The 5dδ level of He⁺ beside an antiproton at R = 20 bohr

An electron in ℝ³ has H = −½Δ − 2/r_A + 1/r_B in atomic units, with A and B fixed 20 apart. In ξ = (r_A+r_B)/20 and η = (r_B−r_A)/20, 5dδ has axial angular momentum m = 2, 2 nodes in ξ and no node in η. We enclose the 5dδ eigenvalue E.

Bounds are rounded outwards (lower ones down, upper ones up). Gaps and percentages come from the printed numbers, unless stated otherwise.

At R = 0 the level is the 5d state of charge 1, at −1/50. At large R, 5dδ becomes A's n = 5 parabolic state with n₁ = 2, n₂ = 0, at −2/25.

With E = −(1/200)p², 2r_Ar_B(H−E) splits into
X = −∂(ξ²−1)∂ + 4/(ξ²−1) + p²(ξ²−1) − 20ξ on ξ > 1 and Y = −∂(1−η²)∂ + 4/(1−η²) + p²(1−η²) − 60η on |η| < 1.
Let α be X's third eigenvalue, and β Y's lowest. Both grow with p, and they cancel at the p of 5dδ. So any p and λ with α ≥ λ ≥ −β prove E ≥ −(1/200)p², and the reverse inequalities prove the reverse.

For a lower bound take p = 3.08 and λ = 23, and put ν = 20/2p = 250/77 and x = 6.16(ξ−1). Expand in Laguerre functions, f = x e^(−x/2) Σ cₖLₖ⁽²⁾(x), whose squared norms go as the binomials C(k+2,2). X is the diagonal 12.32(k+3/2) − ν(ν−1) − 20, plus D†D with D = x d/dx + x/2 − 173/77, minus 12.32/(x+12.32). D†D is a sum of squares that link neighbouring k. The last term is −1 plus more squares, since f²x/(x+12.32) is the minimum of (f−d)² + xd²/12.32 over a second series d with coefficients dₖ. Dropping the squares that reach k ≥ 4 can only lower X − 23. It leaves a diagonal tail ≥ 16.4 and this form, exact in the proof and rounded here:
−32.81c₀² − 61.48c₁² − 49.05c₂² + 41.45c₃² + (1.247c₀ + 3c₁)² + 3(0.2468c₁ + 4c₂)² + 6(−0.7532c₂ + 5c₃)² + (c₀ − d₀)² + 3(c₁ − d₁)² + 6(c₂ − d₂)² + 10(c₃ − d₃)² + 0.2435(d₀ − d₁)² + 0.9740(d₁ − d₂)² + 2.435(d₂ − d₃)².
Gaussian elimination, here and below on the exact form, gives the pivots 1.24 (d₀), −31.1 (c₀), 4.17 (d₁), −51.0 (c₁), 9.19 (d₂), 4.56 (c₂), 11.2 (d₃), 60.8 (c₃). Each negative one counts an eigenvalue under λ, and with 2 negative pivots, α ≥ 23.

On series Σ (2l+1)uₗPₗ⁽²⁾(η) of associated Legendre functions, Y + 23 has the form Σ C(l+2,4)[(2l+1)(l²+l−37)uₗ² + 60(l+3)(uₗ−uₗ₊₁)² + 9.4864(l+3)(l+4)(uₗ−uₗ₊₂)²/(2l+3)]. Dropping the squares that reach l ≥ 10 leaves a tail ≥ 73 and this symmetric 8×8 band matrix:
l | diagonal | to l+1 | to l+2 | pivot
2 | 185.7 | −300 | −40.66 | 186
3 | 1446 | −1800 | −221.3 | 962
4 | 6570 | −6300 | −724.4 | 2941
5 | 22465 | −16800 | −1839 | 7018
6 | 63859 | −37800 | −3984 | 15135
7 | 158883 | −75600 | −7734 | 38289
8 | 343134 | −138600 | – | 145202
9 | 478644 | – | – | 309184
With no negative pivot, β ≥ −23 and E ≥ −(1/200)(3.08)² ≥ −0.04744.

For an upper bound keep every square, but set the coefficients with k ≥ 4 or l ≥ 10 to zero, which can only raise α and β. At p = 3.05, λ = 22.9 and ν = 200/61, X − 22.9 gives
−33.07c₀² − 62.61c₁² − 52.03c₂² + 35.29c₃² + (1.279c₀ + 3c₁)² + 3(0.2787c₁ + 4c₂)² + 6(−0.7213c₂ + 5c₃)² + 10(−1.721c₃)² + (c₀ − d₀)² + 3(c₁ − d₁)² + 6(c₂ − d₂)² + 10(c₃ − d₃)² + 0.2459(d₀ − d₁)² + 0.9836(d₁ − d₂)² + 2.459(d₂ − d₃)² + 4.918d₃²,
with pivots 1.25 (d₀), −31.2 (c₀), 4.18 (d₁), −52.1 (c₁), 9.22 (d₂), 1.35 (c₂), 14.8 (d₃), −210 (c₃), so α < 22.9. Y + 22.9 gives Σ C(l+2,4)[(2l+1)(l²+l−37.1)uₗ² + 60(l+3)(uₗ−uₗ₊₁)² + 9.3025(l+3)(l+4)(uₗ−uₗ₊₂)²/(2l+3)], which is about −67727 at (u₂, u₃, u₄, u₅, u₆, u₇, u₈, u₉) = (200, 117, 57, 24, 9, 3, 1, 0). So β < −22.9 and E < −0.04651.

Keeping N Laguerre and L Legendre terms, and tuning p, gives these bounds on E. The spreads are the distances between the two bounds on α, and on β, at the true p.
N | L | α spread | β spread | lower | upper | gap/(−E) | time
0 | 0 | – | – | −0.150 | none | – | 7 ms
4 | 2 | 0.09 | 42 | −0.102 | −0.029 | 156% | 9 ms
4 | 4 | 0.09 | 14 | −0.0683 | −0.0440 | 52% | 9 ms
4 | 6 | 0.09 | 1 | −0.0485 | −0.0467 | 3.8% | 9 ms
4 | 8 | 0.09 | 0.01 | −0.04704 | −0.04688 | 0.34% | 10 ms
5 | 10 | 0.01 | 7×10⁻⁵ | −0.046951 | −0.046936 | 0.032% | 10 ms
6 | 10 | 0.001 | 7×10⁻⁵ | −0.0469427 | −0.0469411 | 0.0034% | 10 ms
8 | 10 | 2×10⁻⁵ | 7×10⁻⁵ | −0.04694175 | −0.04694162 | 0.00028% | 10 ms
10 | 12 | 3×10⁻⁷ | 2×10⁻⁷ | −0.04694163760 | −0.04694163695 | 1.4×10⁻⁶% | 10 ms
The first row, with no squares, solves 14p + 10/p − 100/p² = 75. With long cuts but one whole group of squares omitted, the bound is −0.0809 without 60(1−η) (72% too low), −0.0593 without D†D (26% too low), −0.0535 without p²(1−η²) (14% too low) and −0.04732 without the differences of the dₖ (0.81% too low).

Uncertified, the eigenfunctions of X and Y for 5dδ have ⟨ξ⟩ = 1.929, ⟨ξ²⟩ = 4.279, ⟨η⟩ = 0.752 and ⟨η²⟩ = 0.585. So ⟨1/r_A⟩ = (1/10)(1.929 + 0.752)/(4.279 − 0.585) = 0.0726, ⟨1/r_B⟩ = (1/10)(1.929 − 0.752)/(4.279 − 0.585) = 0.0319. Their unrounded values give ⟨−½Δ⟩ = 0.0664 and, by the virial theorem, dE/dR = −0.00097.

Changing B's charge at R = 20, cuts that reach a gap of 0.01% before rounding give:
Z_B | p | N | L | E
0 | 4.0 | 4 | 9 | [−0.080001, −0.079999]
−0.25 | 3.8 | 4 | 9 | [−0.071525, −0.071518]
−0.5 | 3.6 | 5 | 9 | [−0.063182, −0.063179]
−0.75 | 3.3 | 5 | 9 | [−0.054988, −0.054984]
−1 | 3.1 | 6 | 9 | [−0.046944, −0.046941]
−1.25 | 2.8 | 7 | 9 | [−0.039064, −0.039060]
−1.5 | 2.5 | 9 | 9 | [−0.031359, −0.031356]